The form factor and mean inverse square radius of a valence electron in Hellmann's pseudopotential, for l = 2

One particle moves in the 3D continuum with H = −½∇² + V, where V = −1/r + exp(−r/2)/r. Its lowest state with angular momentum l = 2 is ψ, with energy E₀. Enclose the form factor F = ⟨sin(qr)/(qr)⟩ at q = 1/8 and the mean inverse square radius ⟨1/r²⟩, using trial functions that are r² exp(−κr) times a polynomial of n terms. Bounds are rounded outwards. Widths are taken from the printed bounds; other table entries, intermediate steps and diagnostics use unrounded values.

The bound τ is rounded up, except where it multiplies another number. The table's energies E and the margin after “within” are rounded up too.

The core term is positive, so V ≥ −1/r, and the second l = 2 level is at least that Coulomb problem's, β = −1/32.

Take the radial trial function φ = (1 + r/4)g, with g = r² exp(−3r/8). Averages over the density g²r² are [rᵏ exp(−μr)] = (243/1310720)(k + 6)!/(3/4 + μ)^(k + 7). Hφ = hg, with h = −5/(8r) + 7/128 − 9r/512 + (1/r + 1/4) exp(−r/2). The squared norm is 1 + 14/3 + 56/9 = 107/9, while [(1 + r/4)h] ≈ −5/64 − 13/128 − 7/192 − 7/16 + 729/125000 + 2187/156250 + 0.009797760 ≈ −0.624019 and [h²] ≈ 0.0327808. So E ≈ −0.052488, which before rounding leaves the variance σ² ≈ 2.3123×10⁻⁶. By Temple and Eckart, φ's angle to ψ has tan θ ≤ τ = σ/(β − E) = 0.0015206/0.021238 ≈ 0.072.

Expanding ⟨ψ|A|φ⟩ about either state shows that their means differ by at most τ(Δ + Δ_ψ), where Δ and Δ_ψ are the standard deviations of A in φ and ψ. For A = sin(r/8)/(r/8), φ has ⟨A⟩ ≈ 0.6855 and ⟨A²⟩ ≈ 0.50484, so Δ = 0.1871. The gap limits ψ's spread: Aψ's excited part has the energy ½⟨A′²⟩, so Δ_ψ² ≤ ⟨A′²⟩/(2(β − E)) ≤ 0.3033², as |A′| ≤ 1/16. So ⟨A⟩ ≤ 0.6855 + 0.07160×(0.1871 + 0.3033) ≈ 0.721, and likewise ⟨A⟩ ≥ 0.650.

For A = 1/r², Hardy's inequality for l = 2 gives A ≤ 8T/25. For l = 2, the kinetic energy T obeys T/2 − 1/r ≥ −1/9, so T ≤ 2(H + 1/9). The error δ = φ − ψ cos θ has ‖δ‖² ≤ τ²/(1 + τ²) = 0.005101 and, by Temple, ⟨δ|H − E₀|δ⟩ = E − E₀ ≤ σ²/(β − E) = 0.000109. So ⟨δ|T|δ⟩ ≤ 2(0.000109 + 0.00510×0.05862) ≈ 0.000816. In φ, ⟨A⟩ = 207/17120 ≈ 0.01209, and since √⟨A⟩ is a norm, cos θ √⟨A⟩ in ψ is within 0.0162 of 0.1100. That gives [0.0087, 0.0160].

Each row takes the round κ with the least τ, in a range set by a numerical estimate of ⟨r⟩, with round coefficients up to n = 2 and Ritz vectors beyond, all evaluated in exact rationals. The times leave out the search:
n | κ | ms | E | σ | τ | F in φ | in ψ | ⟨1/r²⟩ in φ | in ψ
1 | 3/10 | 0.5 | −0.0523663 | 0.00623 | 0.296 | 0.6643 | [0.512, 0.816] | 0.01200 | [0.0020, 0.0331]
2 | 3/8 | 1 | −0.0524876 | 0.00152 | 0.0717 | 0.6855 | [0.650, 0.721] | 0.01209 | [0.0087, 0.0160]
3 | no smaller τ found | – | – | – | – | – | – | – | –
4 | 2/5 | 3 | −0.0525088 | 0.000144 | 0.00676 | 0.6767 | [0.6733, 0.6801] | 0.01186 | [0.01152, 0.01220]
6 | 3/8 | 6 | −0.0525088 | 0.000120 | 0.00565 | 0.6766 | [0.6738, 0.6795] | 0.01186 | [0.01158, 0.01214]
8 | 2/5 | 10 | −0.0525088 | 7.35×10⁻⁵ | 0.00346 | 0.6766 | [0.6749, 0.6784] | 0.01186 | [0.01168, 0.01203]
12 | 1/2 | 17 | −0.0525088 | 5.60×10⁻⁷ | 2.64×10⁻⁵ | 0.676626 | [0.676613, 0.676640] | 0.0118575 | [0.0118562, 0.0118589]

The last intervals are 0.0040% and 0.023% of their middles wide. Finite differences (uncertified) give F = 0.6766 and ⟨1/r²⟩ = 0.01186, and the rest of the spectrum from −0.0299, so β keeps 94% of the gap. The worked φ's true tan θ is 0.028, against 0.072. For F, the true Δ_ψ is 0.196, against the last row's bound of 0.304.